A one-dimensional mixture of three Bose gases with contact repulsion

Spinless particles fill an infinite line, with ħ = 1, total density 1 and pair potentials λc δ(x − x′). We bound the ground-state energy per particle, E, at λ = 0.05, 0.1, 1 and 5.

Species | Density | Mass | c with A | c with B | c with C
A (boson) | 0.6 | 1 | 2 | 2 | 0
B (boson) | 0.3 | 1 | 2 | 8 | 2
C (boson) | 0.1 | 1 | 0 | 2 | 5

Bounds on E and e(γ) are rounded outwards (lower ones down, upper ones up). Gaps come from the printed numbers.

A Lieb–Liniger gas of density n, inverse mass μ and coupling g has the energy density μn³e(γ)/2, with γ = g/(μn). Here e rises from γ at weak coupling to π²/3, and is enclosed from its integral equation, at the unrounded γ. The lowest state of any symmetry is bosonic, so this is a lower bound for any set of species that share μ and g. Split H into such pieces, where the μ's of those that hold a species add to at most its 1/mass, and the g's of those that hold a pair to at most its λc. The pieces' energies add to a lower bound.

λ | Piece | n | μ | g | γ | e(γ) ≥ | Energy
0.05 | AB | 0.9 | 0.53 | 0.1 | 0.210 | 0.17174 | 0.03318
0.05 | BC | 0.4 | 0.2 | 0.1 | 1.25 | 0.75579 | 0.00484
0.05 | B | 0.3 | 0.27 | 0.2 | 2.47 | 1.2024 | 0.00438
0.05 | C | 0.1 | 0.8 | 0.15 | 1.88 | 1.0060 | 0.00040
So E ≥ 0.0428.
0.1 | AB | 0.9 | 0.57 | 0.2 | 0.390 | 0.29631 | 0.061563
0.1 | BC | 0.4 | 0.2 | 0.2 | 2.50 | 1.2117 | 0.007755
0.1 | B | 0.3 | 0.23 | 0.4 | 5.80 | 1.8905 | 0.005870
0.1 | C | 0.1 | 0.8 | 0.3 | 3.75 | 1.5314 | 0.000613
So E ≥ 0.0758.
1 | AB | 0.9 | 1 | 2 | 2.22 | 1.124 | 0.4097
1 | C | 0.1 | 1 | 5 | 50.0 | 3.042 | 0.0015
So E ≥ 0.411. Unused coupling: BB 6, BC 2.
5 | AB | 0.9 | 1 | 10 | 11.1 | 2.383 | 0.8686
5 | C | 0.1 | 1 | 25 | 250 | 3.237 | 0.0016
So E ≥ 0.870. Unused coupling: BB 30, BC 10.

From above, a group of species shares one Lieb–Liniger wavefunction, with μ averaged over its particles and g over its pairs. Groups that overlap are independent, and add the mean field λc n n′ for each two of their species. Separate domains divide the line; n is then the density inside one, and its energy is weighted by its share.

λ | Group | Domain (share) | n | μ | g | γ | e(γ) ≤ | Energy
0.05 | A | 1 (1) | 0.6 | 1 | 0.1 | 0.167 | 0.1396 | 0.01508
0.05 | B | 1 (1) | 0.3 | 1 | 0.4 | 1.33 | 0.7925 | 0.01070
0.05 | C | 1 (1) | 0.1 | 1 | 0.25 | 2.50 | 1.212 | 0.00061
Mean field adds 0.02100, so E ≤ 0.0474.
0.1 | A | 1 (1) | 0.6 | 1 | 0.2 | 0.333 | 0.2589 | 0.02796
0.1 | B | 1 (1) | 0.3 | 1 | 0.8 | 2.67 | 1.261 | 0.01702
0.1 | C | 1 (1) | 0.1 | 1 | 0.5 | 5.00 | 1.769 | 0.00088
Mean field adds 0.04200, so E ≤ 0.0879.
1 | A | 1 (0.58) | 30/29 | 1 | 2 | 1.93 | 1.0271 | 0.3297
1 | C | 1 (0.58) | 5/29 | 1 | 5 | 29.0 | 2.8812 | 0.0043
1 | B | 2 (0.42) | 5/7 | 1 | 8 | 11.2 | 2.3892 | 0.1828
So E ≤ 0.517.
5 | A | 1 (0.64) | 15/16 | 1 | 10 | 10.7 | 2.356 | 0.6212
5 | C | 1 (0.64) | 5/32 | 1 | 25 | 160 | 3.210 | 0.0039
5 | B | 2 (0.36) | 5/6 | 1 | 40 | 48.0 | 3.033 | 0.3159
So E ≤ 0.941.

Method | λ = 0.05 | λ = 0.1 | λ = 1 | λ = 5
E ≥, pieces of one species (0.02 s per λ) | 0.0263 | 0.0458 | 0.195 | 0.328
E ≥, pieces of up to two species (0.04 s) | 0.0428 | 0.0758 | 0.411 | 0.870
E ≥, pieces of up to three species (0.04 s) | 0.0428 | 0.0758 | 0.411 | 0.870
E ≤, all independent | 0.0474 | 0.0879 | 0.616 | 2.429
E ≤, one group | 0.0503 | 0.0944 | 0.580 | 1.208
E ≤, all apart | 0.0737 | 0.1342 | 0.685 | 1.271
E ≤, best grouping | 0.0474 | 0.0879 | 0.517 | 0.941
best gap/upper bound | 9.7% | 14% | 21% | 7.5%